Sturmian bounds for H₆⁵⁺ as a piece of the body-centred cubic lattice

Nuclei 1–6, each of charge 1, are fixed at (0,0,2), (1,1,1), (1,1,3), (2,2,0), (2,2,2) and (2,2,4), in units of 1.5/√3. An electron in ℝ³, at distances r₁, …, r₆ from them, has H = −½Δ − 1/r₁ − … − 1/r₆ in atomic units. We enclose its ground energy E.

Bounds are rounded outwards (lower ones down, upper ones up), and the ratios Mv/v up for E's lower bound and down for its upper one. Gaps and percentages of −E come from the printed bounds.

The point group C₂v makes the sites within {2,3} and {4,6} equivalent. The table gives the distances Rᵢⱼ, the potential of the other charges Zⱼ, and ⟨H⟩ (rounded up) in each nucleus's own 1s orbital. Distances, overlaps and matrices are shown rounded, but used unrounded.
site | to 1 | to 2 | to 3 | to 4 | to 5 | to 6 | Σ Zⱼ/Rᵢⱼ | 1s energy
1 | 0 | 1.5 | 1.5 | 3 | 2.45 | 3 | 2.41 | −2.72
2 | 1.5 | 0 | 1.73 | 1.5 | 1.5 | 2.87 | 2.93 | −3.12
4 | 3 | 1.5 | 2.87 | 0 | 1.73 | 3.46 | 2.21 | −2.57
5 | 2.45 | 1.5 | 1.5 | 1.73 | 0 | 1.73 | 2.90 | −3.12
Site 2 gives E ≤ −3.12, and merging all 6 units of charge gives E ≥ −18.

In the inner product of −½Δ + k²/2, k/rᵢ = Σₙ Pᵢₙ/n, where Pᵢₙ projects on the n² Sturmians of shell n about site i (hydrogen orbitals, all with exponent k). So H ≥ −k²/2 exactly when K = Σ ZᵢPᵢₙ/n is at most k (Birman–Schwinger). Past shell N, replacing 1/n by 1/(N+1) raises K and gives a lower bound on E, while replacing it by 0 gives an upper bound. As Σₙ Pᵢₙ = 1, either leaves a finite matrix.

For N = 1, K ≤ 3 + ½Σ ZᵢPᵢ₁, and that sum's nonzero eigenvalues are those of Mᵢⱼ = S(Rᵢⱼ)Zⱼ, with the overlap S(R) = (1+kR)e^(−kR). For a positive v, the top one lies between the least and greatest (Mv)ᵢ/vᵢ (Collatz–Wielandt). At k = 3.6, S(1.5) = 0.029, S(1.73) = 0.014, S(2.45) = 0.0015 and the rest are under 0.0005. Here are M, with its columns summed over equivalent sites, and a v:
M | 1 | 2,3 | 4,6 | 5 | v | Mv/v
1 | 1 | 0.058 | <0.001 | 0.001 | 1 | 1.060
2 | 0.029 | 1.014 | 0.029 | 0.029 | 1 | 1.102
4 | <0.001 | 0.029 | 1.000 | 0.014 | 1 | 1.044
5 | 0.001 | 0.058 | 0.028 | 1 | 1 | 1.088
So K ≤ 3 + 1.102/2 ≤ 3.6, and E ≥ −6.48.
For the upper bound, K ≥ Σ ZᵢPᵢ₁. At k = 1.77, S(1.5) = 0.257, S(1.73) = 0.190, S(2.45) = 0.070, S(2.87) = 0.038, S(3) = 0.031 and S(3.46) = 0.015. Here are M, with its columns summed over equivalent sites, and a v:
M | 1 | 2,3 | 4,6 | 5 | v | Mv/v
1 | 1 | 0.514 | 0.062 | 0.070 | 2 | 1.937
2 | 0.257 | 1.190 | 0.295 | 0.257 | 3 | 1.814
4 | 0.031 | 0.295 | 1.015 | 0.190 | 2 | 1.772
5 | 0.070 | 0.514 | 0.379 | 1 | 3 | 1.813
So K reaches 1.772 ≥ 1.77, and E ≤ −1.56645.

More shells, with k tuned, give these bounds in interval arithmetic. Only functions invariant under C₂v are needed, as the ground state is positive.
N | functions | tail 6/(N+1) | lower | upper | gap/(−E) | time
1 | 4 | 3 | −6.28 | −1.61 | 128% | 30 ms
2 | 14 | 2 | −4.18 | −2.49 | 46% | 30 ms
3 | 34 | 3/2 | −3.78 | −3.16 | 17% | 20 ms
4 | 66 | 6/5 | −3.70 | −3.50 | 5.5% | 30 ms
6 | 180 | 6/7 | −3.672 | −3.639 | 0.90% | 70 ms
8 | 380 | 2/3 | −3.666 | −3.651 | 0.41% | 0.1 s
12 | 1134 | 6/13 | −3.6620 | −3.6576 | 0.12% | 1.3 s
14 | 1736 | 2/5 | −3.6615 | −3.6586 | 0.079% | 3.0 s
From N = 8 to 14 the gap falls like N^−2.9. The upper bound passes site 2's −3.12 by N = 3. An uncertified Ritz calculation in 294 Gaussians gives −3.6604.

A cut only misprices the weight beyond it. Here, uncertified, are the N = 14 trial state's weights ⟨Pᵢₙ⟩ in percent, the Gaussians' ⟨1/rᵢ⟩ = −∂E/∂Zᵢ, and the same derivative of the N = 2 lower bound.
site | n=1 | 2 | 3 | 4 | 5 | 6 | n>6 | ⟨1/rᵢ⟩ | at N=2
1 | 7.9 | 22.0 | 35.0 | 24.3 | 6.9 | 1.6 | 2.3 | 0.648 | 0.972
2 | 26.6 | 35.4 | 26.3 | 8.4 | 1.6 | 0.5 | 1.2 | 0.936 | 1.24
4 | 3.7 | 13.7 | 29.8 | 30.5 | 14.4 | 4.1 | 3.8 | 0.539 | 0.864
5 | 27.0 | 36.9 | 26.4 | 7.0 | 1.1 | 0.5 | 1.1 | 0.948 | 1.20
So ⟨−½Δ⟩ ≈ −3.660 + 0.648 + 2×0.936 + 2×0.539 + 0.948 ≈ 0.89. Cutting only some sites from 8 shells to 2 drops the lower bound from −3.666 to −3.904 for {4,6} (6.5% of −E), −3.740 for {1} (2.0%), −3.719 for {2,3} (1.4%) and −3.688 for {5} (0.60%).

Multiplying every length by t, at N = 8, with the nuclear repulsion U ≥ 7.791/t:
t | E | gap/(−E) | E + U at least
0.25 | [−9.1305, −9.1250] | 0.060% | 22.0
0.5 | [−6.0136, −6.0057] | 0.13% | 9.56
0.75 | [−4.536, −4.525] | 0.24% | 5.85
1 | [−3.666, −3.651] | 0.41% | 4.12
1.25 | [−3.090, −3.072] | 0.59% | 3.14
1.5 | [−2.681, −2.658] | 0.87% | 2.51
2 | [−2.140, −2.104] | 1.7% | 1.75
E rises with t (Lieb–Simon), so each row's lower bound holds out to the next, starting from −18 at t = 0. That keeps E + U above hydrogen's −0.5 for all t ≤ 2.